Raising a lower bound with batches of operators: 9 electrons in 7 orbitals of MnO₂

MnO₂, linear at the metal. It lies along z. Bond lengths in Å: Mn–O2, Mn–O3 1.61. We keep 9 electrons in 7 localized ROHF/def2-SVP orbitals of the doublet, and freeze the other 32. Filled in the mean field: 1 = dxy(Mn), 2 = πx(Mn–O2), 3 = πy(Mn–O2), 4 = πx(Mn–O3). Half filled: 5 = dx²−y²(Mn). Empty: 6 = πy*(O2–Mn–O3), 7 = πx*(O2–Mn–O3).

Let a_p and b_p remove an up and a down electron from orbital p, and E_pq = a_p†a_q + b_p†b_q. Then H = Σ h_pq E_pq + ½ Σ (pq|rs) (E_pq E_rs − δ_qr E_ps) is defined by these rounded integrals, with h_pq = h_qp and (pq|rs) = (qp|rs) = (rs|pq). Any others are set to zero. That can drop small repulsion integrals, apart from their mean field, which we add to h. With that and the rounding, this H is only a model of the active space. Energies are in millihartree.
h11 = −4640, h22 = −3747, h33 = −3753, h44 = −3115, h55 = −4655, h66 = −4171, h77 = −4099, h24 = 259, h27 = 315, h36 = 331, h47 = −624
(11|11) = 883, (11|22) = 381, (11|33) = 381, (11|44) = 381, (11|55) = 850, (11|66) = 648, (11|77) = 648, (22|22) = 599, (22|33) = 549, (22|44) = 224, (22|55) = 382, (22|66) = 402, (22|77) = 421, (33|33) = 599, (33|44) = 221, (33|55) = 382, (33|66) = 421, (33|77) = 402, (44|44) = 599, (44|55) = 382, (44|66) = 402, (44|77) = 421, (55|55) = 895, (55|66) = 652, (55|77) = 652, (66|66) = 604, (66|77) = 565, (77|77) = 604
(12|12) = 6, (13|13) = 6, (14|14) = 6, (15|15) = 19, (16|16) = 24, (17|17) = 24, (23|23) = 25, (24|24) = 13, (25|25) = 6, (26|26) = 9, (27|27) = 120, (35|35) = 6, (36|36) = 120, (37|37) = 9, (45|45) = 6, (46|46) = 9, (47|47) = 120, (56|56) = 24, (57|57) = 24, (67|67) = 19
(11|24) = −69, (11|27) = −156, (11|36) = −156, (11|47) = 156, (22|27) = 104, (22|36) = 86, (22|47) = 79, (33|24) = −3, (33|27) = 86, (33|36) = 104, (33|47) = 74, (44|27) = −79, (44|36) = −74, (44|47) = −104, (55|24) = −70, (55|27) = −158, (55|36) = −158, (55|47) = 158, (66|24) = −41, (66|27) = −84, (66|36) = −93, (66|47) = 84, (77|24) = −45, (77|27) = −93, (77|36) = −84, (77|47) = 93
(12|14) = −4, (12|17) = −11, (12|35) = −3, (12|56) = 5, (13|16) = −11, (13|25) = 3, (13|45) = −2, (13|57) = −5, (14|17) = 11, (14|35) = 2, (14|56) = −5, (16|25) = −5, (16|45) = 5, (16|57) = 10, (17|35) = 5, (17|56) = −10, (23|26) = 9, (23|37) = 9, (23|46) = 3, (23|67) = 10, (24|27) = 30, (24|36) = 25, (24|47) = −30, (25|45) = −4, (25|57) = −11, (26|34) = 2, (26|37) = 9, (26|46) = −2, (26|67) = −4, (27|36) = 103, (27|47) = −25, (34|37) = 2, (34|46) = −2, (34|67) = −2, (35|56) = −11, (36|47) = −20, (37|46) = −2, (37|67) = −4, (45|57) = 11, (46|67) = 4

E₀ is the lowest energy of this finite-basis H for 9 electrons with total spin 1/2. ⟨H⟩ is linear in the moments γ_pq = ⟨E_pq⟩ and Γ(pq|rs) = ⟨E_pq E_rs⟩ − δ_qr γ_ps, the spin-free one- and two-electron reduced density matrices (RDMs). As H is real, we can take the state to be real, with γ_pq = γ_qp and Γ(pq|rs) = Γ(rs|pq) = Γ(qp|sr). Minimizing ⟨H⟩ over all values of the moments that meet a chosen set of necessary conditions is a semidefinite program, and gives a lower bound (the variational 2-RDM method, or bootstrap).

Our operators are the excitations E_pq, the triplet excitations M_pq = √6 b_p†a_q, the singlet pairs S_pq = b_q a_p + b_p a_q, the triplet pairs T_pq = √6 a_q a_p, the hole pairs S† and T†, and c_p = √2 a_p and c†. The square roots only clear fractions. Averaging a state over all directions of its spin leaves γ and Γ unchanged, so we always do so, for trial states too. Then γ and Γ determine the averages of our operators' products.

The N-representability conditions that we impose are:
- Sum rules, two for the number of electrons and one for the total spin: Σ γ_pp = 9, Σ_r Γ(pq|rr) = 8γ_pq and Σ Γ(pq|qp) = −24.
- Box bounds: 0 ≤ γ_pp ≤ 2, 0 ≤ Γ(pp|qq) ≤ 4, and any other γ is within ±1 and Γ within ±2.
- ⟨A†A⟩ ≥ 0 for each single operator A above.
- The square O†O has ⟨O†O⟩ ≥ 0 for every real combination O of the operators in a chosen basis, so that their moment matrix ⟨A†B⟩ is positive semidefinite. It has a block for each type of operator, and the constant 1 counts as type E. Complete blocks give the P (S, T), Q (S†, T†) and G (E, M) conditions.

This H is small enough to diagonalize, so we do that first. To make a trial state, we take the main kets of the exact lowest state, and optimize and round their amplitudes. This trial state, which we don't normalize, gives an upper bound. In its kets, pq creates the singlet pair a_p†b_q† + a_q†b_p†, pp creates a_p†b_p†, and a lone p creates a_p†.
ψ = 50|11 22 33 44 5⟩ − 8|11 22 44 66 5⟩ − 7|11 22 33 77 5⟩ − 6|11 22 36 44 5⟩ − 6|11 27 36 44 5⟩ − 6|11 33 44 77 5⟩ + 4|11 25 33 44 7⟩ − 3|11 22 33 45 7⟩ − 3|11 22 44 56 3⟩ − 3|11 27 44 66 5⟩ − 3|22 33 44 66 5⟩ − 2|11 24 33 77 5⟩ − 2|11 36 44 77 5⟩ − 2|22 33 44 77 5⟩ + |11 22 36 77 5⟩ + |11 22 45 66 7⟩ + |11 22 66 77 5⟩ + |11 26 44 57 3⟩ + |17 22 33 44 6⟩ + |27 33 44 66 5⟩
Its energy is U ≈ −20194.537, and its correlation energy, counted from its first ket, is 101. The orbitals hold 1.99, 1.90, 1.87, 1.96, 1.00, 0.13 and 0.14 electrons, each rounded separately. By the gap we mean U minus the lower bound, and by a gain or loss a rise or fall of the lower bound. We also solve with complete blocks beforehand, and use that bound and E₀ to judge our progress and decide when to stop.

We start from the 114 operators that come nearest to annihilating ψ, and add 11 by a quick search that, after each solve, takes the candidate with the highest estimated gain per operator. That gives this basis:
Block E: all but the constant, E31, E34, E51, E52, E53, E54, E62, E64, E65, E67, E71, E72, E73, E74 and E75
Block M: all but M21, M31, M34, M51, M52, M53, M54, M61, M62, M63, M64, M65, M67, M71, M72, M73, M74, M75 and M76
Block S: S16, S17, S26, S27, S36, S37, S46, S47, S55, S56, S57, S66, S67, S77
Block S†: all but S25†, S26†, S27†, S33†, S35†, S36†, S37†, S56†, S57†, S66† and S67†
Block T: T16, T17, T26, T27, T36, T37, T46, T47, T56, T57, T67
Block T†: all but T25†, T26†, T35†, T37†, T46†, T56†, T57† and T67†
Block c: c6, c7
Block c†: c1†, c2†, c3†, c4†
The bound is then −20684.

For a large molecule, one solve for each operator is too slow, so here we add batches of up to 6. A candidate is an operator or small group that would give its block a negative eigenvalue at the minimizer, and its square is that of the lowest eigenvector. In each round we shortlist up to 80 candidates, by cheap estimates that use ψ. Choices are made before rounding, and ties or very near ties are broken arbitrarily. Gains, losses and computed bounds follow from the rounded gaps, so a very small gain or loss shows as zero. Moments, matrix entries, weights and other diagnostics are each rounded from unrounded values, so they can disagree in the last digits, or show as zero when small. Numbers are computed in floating point unless they are called proved. Proved bounds are rounded outwards, and the windows between them come from the printed numbers, as do percentages. By the minimizer we mean the optimal moments, taken near their analytic centre if they aren't unique.

If a square averages to −v at the minimizer, forcing it up to zero should raise the bound by about kv²/2, where k is its stiffness. A new operator often gains more than that, since it allows other squares too. One extra solve gives the stiffness of every square: 1/k = gᵀ(∇²Φ)⁻¹g, where g is the gradient of that average with respect to the independent moments, and Φ = −μ Σ log det is the interior-point solver's barrier, summed over the blocks and scalar inequalities, at the central path's point with μ = gap/200.

Candidates can overlap, if they push the minimizer the same way. With C_ij = g_iᵀ(∇²Φ)⁻¹g_j, the overlap of two is C_ij/√(C_ii C_jj), and a batch's joint estimate is the maximum of w·v − wᵀCw/2 over weights w ≥ 0. We fill batches in several ways: by violation per operator, by estimate per operator, by whatever adds most to the joint estimate per operator, and by estimate within each of the two most promising blocks, if that gives a full batch that is new. To offset the factors √6, we divide the violations in blocks M, T and T† by 3 before comparing them. We then solve again for each batch and keep the best. The gains of single candidates and pairs are shown only for comparison, and the pairs are mostly those with the lowest and highest overlaps.

The dual solution is a certificate: it writes ⟨H⟩ as the bound plus nonnegative terms, such as weighted squares. A term's slack is its value in ψ, so the slacks add up to the gap and show where the bound, or ψ, falls short. In a tight certificate, an operator's square can therefore have a large weight only if the operator nearly annihilates ψ. A certificate's split into squares isn't unique, so squares that we quote in different places can come from different splits.

Round 1. The gap is 489.
Slack in each block or other part of the certificate, leaving out any that rounds to zero: box bounds 208, single operators 16, E 161, M 31, S 2, S† 69, T† 2.
Terms with most slack, taking at most one from each block: the square of E27 − 0.52 E11 + 0.52 E63 − 0.51 E55 + … with weight 90 has 73; the square of S77† + 0.99 S22† + 0.78 S44† − 0.44 S24† + … with weight 31 has 66.
The candidates in any of the batches:
add | lowest eigenvector of the enlarged matrix | eigenvalue −v | eigenvector's square in ψ | k | kv²/2 | gain
E53 | 0.7 E53 + 0.5 E35 + 0.5 E17 − 0.09 E56 + … | −2.5 | 0.46 | 23 | 72 | 32
E62 | 0.7 E62 + 0.5 E37 − 0.4 E46 + 0.4 E26 + … | −2.9 | 0.93 | 20 | 84 | 58
E65 | 0.7 E17 − 0.7 E65 + 0.3 E35 − 0.1 E56 + … | −1.8 | 0.34 | 100 | 162 | 48
E71 | 0.7 E71 + 0.5 E35 − 0.5 E56 − 0.1 E12 + … | −2.6 | 0.83 | 57 | 193 | 61
E72 | 0.6 E72 + 0.5 E36 + 0.5 E27 + 0.2 E63 + … | −1.0 | 0.62 | 220 | 110 | 140
E73 | 0.7 E73 + 0.4 E37 − 0.4 E46 + 0.4 E26 + … | −3.0 | 0.90 | 21 | 95 | 67
M72 | 0.7 M36 − 0.7 M72 + 0.2 M77 − 0.1 M22 + … | −4.3 | 2.3 | 22 | 203 | 75
S23 | 0.7 S67 + 0.7 S23 − 0.2 S37 − 0.03 S46 + … | −2.4 | 0.64 | 67 | 193 | 47
S33 | 0.6 S33 + 0.5 S55 + 0.5 S77 + 0.2 S66 + … | −3.6 | 1.3 | 6.2 | 40 | 23
S44 | 0.6 S44 − 0.5 S36 + 0.5 S66 + 0.1 S77 + … | −4.0 | 1.4 | 3.9 | 31 | 25
S27† | 0.6 S27† + 0.5 S22† − 0.4 S11† − 0.3 S55† + … | −1.4 | 0.17 | 35 | 34 | 58
S33† | 0.7 S33† + 0.4 S11† + 0.4 S55† + 0.4 S77† + … | −6.9 | 0.51 | 5.3 | 126 | 46
S36† | 0.7 S36† − 0.7 S44† − 0.2 S11† − 0.08 S77† + … | −4.1 | 0.07 | 2.6 | 22 | 15
S57† | 0.7 S57† + 0.6 S13† + 0.2 S45† − 0.04 S16† | −1.9 | 0.47 | 1.3 | 2 | 10
S66† | 0.7 S66† − 0.4 S24† + 0.4 S44† + 0.4 S22† + … | −5.9 | 1.6 | 4.8 | 84 | 52
S67† | 0.7 S67† + 0.6 S23† − 0.4 S34† − 0.3 S15† + … | −3.6 | 0.66 | 23 | 149 | 84
Some pairs of them:
one | other | overlap | gain from both
E62 | M72 | 0.15 | 97
E62 | S66† | 0.82 | 86
E65 | M72 | −0.12 | 125
S44 | S36† | 0.87 | 33
The batches:
filled by | candidates | sum of estimates | joint estimate | gain
most violated | S33†; S66†; S36†; S44; S67†; S33 | 452 | 386 | 210
highest estimates | M72; S23; E71; E65; S67†; S33† | 1026 | 667 | 216
best joint estimate | M72; E65; S33†; E71; S66†; S67† | 917 | 746 | 264
block E only | E71; E65; E72; E73; E62; E53 | 716 | 573 | 314
block S† only | S67†; S33†; S66†; S27†; S36†; S57† | 417 | 416 | 270
We keep E53, E62, E65, E71, E72 and E73. To see why E36 and E72 go together, note that E36|11 27 36 44 5⟩ = 2 E72|11 22 33 44 5⟩. These kets have amplitudes −6 and 50 in ψ, so they cancel in E36 + 0.24 E72. Its square averages to 0.12 in ψ, against 0.18 for E36 alone. The new certificate has E72 in the square of E36 + 0.94 E27 − 0.78 E55 + 0.77 E33 + 0.42 E72 + …, with weight 112, and its cross terms with E72 supply 73 of the coefficient 172 of Γ(27|33) in ⟨H⟩.

Round 2. The gap is 175.4.
Slack by part: box bounds 46, single operators 6, E 82, M 19, S 1, S† 18, T† 3.
Terms with most slack: the square of E61 + 0.92 E16 − 0.84 E13 + 0.79 E57 + … with weight 13 has 23; 9.0(2 + Γ(46|46)) has 18.
The candidates in any of the batches:
add | eigenvector | −v | in ψ | k | kv²/2 | gain
E31 | 0.7 E31 − 0.5 E45 + 0.4 E13 − 0.2 E16 + … | −2.7 | 0.12 | 26 | 95 | 30.8
E34 | 0.7 E46 − 0.7 E34 − 0.06 E73 + 0.05 E15 + … | −1.9 | 0.07 | 15 | 27 | 8.1
E54 | 0.7 E54 − 0.7 E13 + 0.3 E61 + 0.2 E57 + … | −1.4 | 0.56 | 21 | 21 | 12.3
E64 | 0.7 E64 + 0.5 E46 − 0.5 E43 − 0.09 E37 + … | −2.2 | 0.79 | 27 | 65 | 22.8
E74 | 0.7 E47 + 0.3 E74 − 0.3 E66 − 0.2 E44 + … | −0.19 | 0.17 | 180 | 3.2 | 14.0
E75 | 0.6 E45 − 0.5 E25 + 0.5 E75 + 0.3 E16 + … | −0.31 | 0.21 | 91 | 4.4 | 6.1
M64 | 0.7 M64 − 0.5 M46 + 0.5 M43 + 0.09 M37 + … | −6.4 | 2.4 | 3.6 | 74 | 21.3
S44 | 0.6 S44 + 0.5 S66 − 0.5 S36 + 0.2 S77 + … | −4.1 | 1.4 | 8.6 | 72 | 26.0
S27† | 0.6 S27† + 0.4 S22† + 0.3 S24† − 0.3 S11† + … | −0.18 | 0.10 | 60 | 1.0 | 4.8
S33† | 0.7 S33† + 0.7 S11† + 0.09 S77† + 0.04 S55† + … | −4.0 | 0.10 | 10 | 80 | 12.7
S36† | 0.7 S36† − 0.6 S44† − 0.3 S11† − 0.1 S77† + … | −4.1 | 0.07 | 5.5 | 46 | 14.1
S57† | 0.7 S57† + 0.6 S45† + 0.2 S13† + 0.05 S16† | −0.42 | 0.40 | 26 | 2.3 | 5.0
S66† | 0.7 S44† + 0.6 S66† + 0.2 S11† + 0.2 S77† + … | −3.5 | 1.4 | 13 | 80 | 23.0
S67† | 0.7 S34† − 0.5 S23† − 0.4 S67† − 0.2 S15† + … | −0.33 | 0.27 | 18 | 1.0 | 2.7
Some pairs of them:
one | other | overlap | gain from both
E75 | S33† | −0.02 | 19.0
M64 | S44 | 0.90 | 26.5
M64 | S36† | 0.83 | 28.8
S66† | S67† | −0.11 | 29.4
The batches:
filled by | candidates | sum of estimates | joint estimate | gain
most violated | S36†; S44; S33†; S66†; E31; E64 | 438 | 265 | 81.7
highest estimates | E31; S33†; S66†; M64; S44; E64 | 466 | 254 | 73.8
best joint estimate | E31; S66†; S36†; S33†; S67†; E74 | 305.2 | 274 | 103.7
block S† only | S33†; S66†; S36†; S57†; S27†; S67† | 210.3 | 223 | 84.8
block E only | E31; E64; E34; E54; E75; E74 | 215.6 | 166 | 75.4
We keep E31, E74, S33†, S36†, S66† and S67†. Note that E47|11 22 33 77 5⟩ = E74|11 22 33 44 5⟩. These kets have amplitudes −7 and 50 in ψ, so they cancel in E47 + 0.14 E74. Its square averages to 0.0079 in ψ, against 0.041 for E47 alone.

Round 3. The gap is 71.7.
Slack by part: single operators 1, E 38, M 17, S 1, S† 12, T† 3.
The candidates in any of the batches:
add | eigenvector | −v | in ψ | k | kv²/2 | gain
E34 | 0.8 E37 − 0.5 E34 + 0.2 E15 − 0.2 E76 + … | −0.083 | 0.047 | 5.6 | <0.1 | 1.2
E51 | 0.6 E15 − 0.5 E26 + 0.4 E23 − 0.3 E51 + … | −0.061 | 0.11 | 4.8 | <0.1 | 0.0
E52 | 0.8 E57 − 0.4 E52 + 0.3 E16 − 0.2 E13 + … | −0.14 | 0.14 | 67 | 0.7 | 1.7
E54 | 0.8 E57 + 0.5 E16 + 0.4 E54 + 0.2 E61 + … | −0.17 | 0.19 | 66 | 1.0 | 2.5
E67 | 0.7 E67 + 0.5 E32 + 0.3 E46 − 0.2 E15 + … | −0.16 | 0.033 | 34 | 0.4 | 1.9
E75 | 0.6 E45 + 0.5 E75 − 0.4 E25 + 0.3 E61 + … | −0.32 | 0.26 | 100 | 5.1 | 7.0
M74 | 0.7 M47 − 0.3 M44 − 0.3 M55 − 0.2 M74 + … | −0.19 | 0.30 | 91 | 1.6 | 3.7
S11 | 0.6 S77 − 0.5 S27 + 0.4 S66 + 0.2 S11 + … | −0.12 | 0.20 | 87 | 0.6 | 1.0
S44 | 0.7 S77 − 0.5 S47 + 0.4 S55 + 0.2 S44 + … | −0.15 | 0.12 | 28 | 0.3 | 1.1
S27† | 0.6 S27† − 0.6 S11† + 0.3 S55† + 0.3 S36† + … | −0.34 | 0.069 | 17 | 1.0 | 4.2
S56† | 0.8 S14† + 0.5 S56† − 0.2 S12† + 0.2 S17† | −0.15 | 0.22 | 0.27 | <0.1 | 0.0
T25† | 0.8 T13† − 0.5 T25† − 0.4 T45† + 0.1 T16† | −0.066 | 0.025 | 10 | <0.1 | 0.0
T26†, T37† | 0.6 T26† + 0.6 T37† + 0.4 T34† − 0.2 T23† + … | −0.32 | 0.022 | 53 | 2.7 | 5.0
T46† | 0.7 T46† − 0.7 T23† + 0.04 T15† + … | −0.11 | 0.080 | 57 | 0.3 | 1.4
T57† | 0.8 T13† − 0.5 T45† + 0.3 T16† − 0.1 T57† | −0.046 | 0.069 | 14 | <0.1 | 0.0
T67† | 0.9 T23† − 0.3 T34† − 0.2 T15† − 0.1 T67† | −0.077 | 0.044 | 150 | 0.4 | 1.1
Some pairs of them:
one | other | overlap | gain from both
E51 | E54 | 0.01 | 2.5
E51 | S56† | −0.34 | 0.0
S11 | S27† | 0.45 | 5.1
T25† | T57† | 0.45 | 0.0
The batches:
filled by | candidates | sum of estimates | joint estimate | gain
most violated | S27†; E75; E54; E67; S44; S56† | 7.8 | 5.6 | 13.5
highest estimates | E75; M74; T26†, T37†; E54; S27† | 11.4 | 9.2 | 15.9
best joint estimate | E75; T26†, T37†; S11; M74; E52 | 10.7 | 11 | 18.1
block E only | E75; E54; E52; E67; E34; E51 | 7.2 | 5.6 | 12.4
block T† only | T26†, T37†; T67†; T46†; T25†; T57† | 3.4 | 3.2 | 8.0
We keep E52, E75, M74, S11, T26† and T37†.

Round 4. The gap is 53.6.
Slack by part: single operators 2, E 29, M 9, S 2, S† 8, T† 4.
The candidates in any of the batches:
add | eigenvector | −v | in ψ | k | kv²/2 | gain
E51 | 0.8 E26 + 0.4 E51 − 0.2 E23 − 0.2 E15 + … | −0.082 | 0.17 | 2.0 | <0.1 | 0.0
E67 | 0.8 E67 + 0.5 E32 + 0.3 E46 + 0.2 E37 + … | −0.14 | 0.035 | 72 | 0.7 | 1.2
S44 | 0.8 S77 − 0.4 S27 + 0.4 S66 + 0.2 S44 + … | −0.060 | 0.16 | 150 | 0.3 | 0.4
S25† | 0.7 S13† − 0.7 S16† − 0.2 S25† + 0.05 S45† | −0.0091 | 0.0052 | 37 | <0.1 | 0.0
S26† | 0.8 S23† + 0.5 S26† + 0.1 S67† − 0.08 S15† + … | −0.077 | 0.0072 | 250 | 0.7 | 2.1
S27† | 0.6 S11† − 0.6 S27† − 0.3 S22† − 0.3 S36† + … | −0.15 | 0.037 | 32 | 0.4 | 1.0
S35† | 0.8 S14† + 0.4 S35† + 0.4 S17† − 0.2 S12† | −0.065 | 0.015 | 0.31 | <0.1 | 0.0
S37† | 0.7 S23† + 0.6 S37† − 0.4 S46† − 0.2 S15† + … | −0.10 | 0.014 | 170 | 0.9 | 3.3
S56† | 0.8 S14† + 0.5 S56† + 0.4 S12† + 0.1 S17† | −0.11 | 0.19 | 0.26 | <0.1 | 0.0
T25† | 0.9 T13† − 0.4 T25† + 0.2 T16† − 0.1 T45† | −0.024 | 0.021 | 9.0 | <0.1 | 0.0
T35† | 0.7 T35† + 0.7 T12† + 0.1 T14† + … | −0.33 | 0.087 | 1.8 | 0.1 | 0.0
T46† | 0.7 T46† − 0.6 T23† − 0.2 T37† − 0.1 T26† + … | −0.079 | 0.10 | 66 | 0.2 | 0.7
T56† | T12† + 0.2 T56† − 0.2 T14† + 0.1 T17† | −0.061 | 0.11 | 6.6 | <0.1 | 0.0
T57† | T13† + 0.2 T16† − 0.1 T45† − 0.07 T57† | −0.010 | 0.015 | 35 | <0.1 | 0.0
T67† | 0.9 T23† + 0.3 T26† + 0.2 T37† − 0.1 T67† + … | −0.077 | 0.033 | 260 | 0.8 | 1.6
Some pairs of them:
one | other | overlap | gain from both
E51 | S35† | 0.55 | 0.0
E51 | T56† | 0.59 | 0.0
E67 | T35† | 0.06 | 1.3
S35† | T35† | −0.73 | 0.1
The batches:
filled by | candidates | sum of estimates | joint estimate | gain
most violated | S27†; E67; T35†; S56†; S37†; E51 | 2.1 | 2.1 | 7.7
highest estimates | S37†; T67†; S26†; E67; S27†; S44 | 3.8 | 3.9 | 16.1
best joint estimate | S37†; E67; T67†; S26†; S27†; S44 | 3.8 | 3.9 | 16.1
block S† only | S37†; S26†; S27†; S25†; S56†; S35† | 2.0 | 2.1 | 9.3
block T† only | T67†; T46†; T35†; T56†; T25†; T57† | 1.1 | 1.0 | 2.4
We keep E67, S44, S26†, S27†, S37† and T67†.

Round 5. The gap is 37.5.
Slack by part: single operators 0.4, E 21.0, M 6.4, S 1.3, S† 5.6, T† 2.8.
The candidates in any of the batches:
add | eigenvector | −v | in ψ | k | kv²/2 | gain
E34 | 0.6 E37 + 0.6 E67 − 0.4 E34 + 0.2 E15 + … | −0.042 | 0.046 | 2.2 | <0.1 | 0.3
E51 | 0.8 E37 − 0.4 E51 − 0.2 E32 − 0.2 E26 + … | −0.17 | 0.20 | 1.3 | <0.1 | 0.0
E54 | 0.8 E16 + 0.3 E57 − 0.2 E13 + 0.2 E54 + … | −0.037 | 0.11 | 130 | 0.1 | 0.6
M21 | 0.8 M41 − 0.6 M21 + 0.1 M14 − 0.09 M12 + … | −0.051 | 0.24 | 19 | <0.1 | 0.0
M34 | 0.7 M26 − 0.6 M23 − 0.3 M37 + 0.1 M34 + … | −0.0073 | 0.051 | 24 | <0.1 | 0.0
M63, M72 | 0.7 M36 + 0.6 M27 + 0.2 M11 + 0.2 M55 + … | −0.10 | 0.12 | 120 | 0.6 | 1.8
M71 | 0.7 M35 + 0.7 M41 + 0.1 M71 + 0.1 M14 + … | −0.057 | 0.21 | 3.9 | <0.1 | 0.0
M73 | 0.8 M26 − 0.5 M23 − 0.2 M43 − 0.08 M73 + … | −0.027 | 0.012 | 44 | <0.1 | 0.0
S22 | 0.8 S77 + 0.4 S66 − 0.3 S27 + 0.1 S22 + … | −0.036 | 0.090 | 320 | 0.2 | 0.4
S25† | 0.7 S25† − 0.6 S13† + 0.4 S16† − 0.2 S45† | −0.063 | 0.037 | 9.2 | <0.1 | 0.0
S57† | 0.7 S13† − 0.5 S16† − 0.4 S57† − 0.3 S45† | −0.14 | 0.12 | 2.2 | <0.1 | 0.0
T25† | 0.8 T25† − 0.6 T13† − 0.2 T45† + … | −0.13 | 0.079 | 5.2 | <0.1 | 0.0
T35† | 0.8 T35† + 0.5 T12† + 0.3 T14† − 0.04 T17† | −0.13 | 0.10 | 0.37 | <0.1 | 0.0
T46† | 0.8 T46† + 0.4 T34† + 0.4 T26† + 0.09 T37† + … | −0.11 | 0.058 | 80 | 0.5 | 0.9
Some pairs of them:
one | other | overlap | gain from both
E34 | M34 | −0.62 | 0.3
E34 | M73 | 0.00 | 0.3
E34 | T35† | 0.94 | 0.3
E51 | S57† | 0.93 | 0.0
The batches:
filled by | candidates | sum of estimates | joint estimate | gain
most violated | E51; S57†; S25†; T35†; E34; T25† | 0.0 | 0.1 | 0.4
highest estimates | T46†; M63, M72; S22; E54; T25† | 1.4 | 1.2 | 3.6
best joint estimate | T46†; M63, M72; S22; E54; T25† | 1.4 | 1.2 | 3.6
block M only | M63, M72; M21; M73; M71; M34 | 0.6 | 0.7 | 1.8
We keep E54, M63, M72, S22, T25† and T46†.

With 30 operators added, the bound is −20228.4 and the gap is 33.9. We stop here, because little is left to gain in this way.

To judge what completing one block would gain, we can add up kv²/2 over the negative eigenvectors that it would have at the last minimizer:
block | lowest eigenvalue | Σ kv²/2 | gain
E | −0.13 | <0.1 | 0.5
M | −0.15 | <0.1 | 0.1
S | −0.038 | 0.1 | 0.4
S† | −0.095 | <0.1 | 0.1
T | 0.20 | 0 | 0.0
T† | −0.17 | <0.1 | 0.1
Completing every block, which gives all of P, Q and G, would leave a gap of 32.7. Adding the T1 and T2 conditions as well, ⟨O†O + OO†⟩ ≥ 0 for every cubic O, would leave 14.54.

The sum-of-squares certificate for the conditions that we chose, rounded to rational numbers and verified in exact arithmetic, proves E₀ ≥ −20228.4. These are some of its main squares:
weight | operator | slack
140 | S23† + 0.33 S37† + 0.29 S26† + 0.11 S67† + … | 0.5
122 | T23† − 0.24 T37† + 0.18 T26† − 0.1 T34† + … | 0.3
115 | E27 + 0.82 E36 − 0.63 E55 − 0.61 E11 + … | 3.8
96 | S44† − 0.73 S47† + 0.17 S24† + 0.16 S77† + … | 0.7
85 | S33† + 0.65 S36† + 0.12 S66† + 0.07 S27† + … | 0.5
69 | S22† + 0.61 S27† + 0.17 S24† + 0.12 S77† + … | 0.6
Note that S23†|11 27 36 44 5⟩ = S67†|11 22 33 44 5⟩. These kets have amplitudes −6 and 50 in ψ, so they cancel in S23† + 0.12 S67†. Its square averages to 0.013 in ψ, against 0.038 for S23† alone.
Note that S44†|11 22 33 77 5⟩ = S77†|11 22 33 44 5⟩. These kets have amplitudes −7 and 50 in ψ, so they cancel in S44† + 0.14 S77†. Its square averages to 0.0010 in ψ, against 0.071 for S44† alone.
Note that S33†|11 22 44 66 5⟩ = S66†|11 22 33 44 5⟩. These kets have amplitudes −8 and 50 in ψ, so they cancel in S33† + 0.16 S66†. Its square averages to 0.033 in ψ, against 0.12 for S33† alone.

With the trial state, we have proved −20228.4 ≤ E₀ ≤ −20194.5, a window of 33.9, or 34% of ψ's correlation energy. Our earlier diagonalization gave E₀ ≈ −20199.6, so the lower bound is off by 28.8 and the upper by 5.1.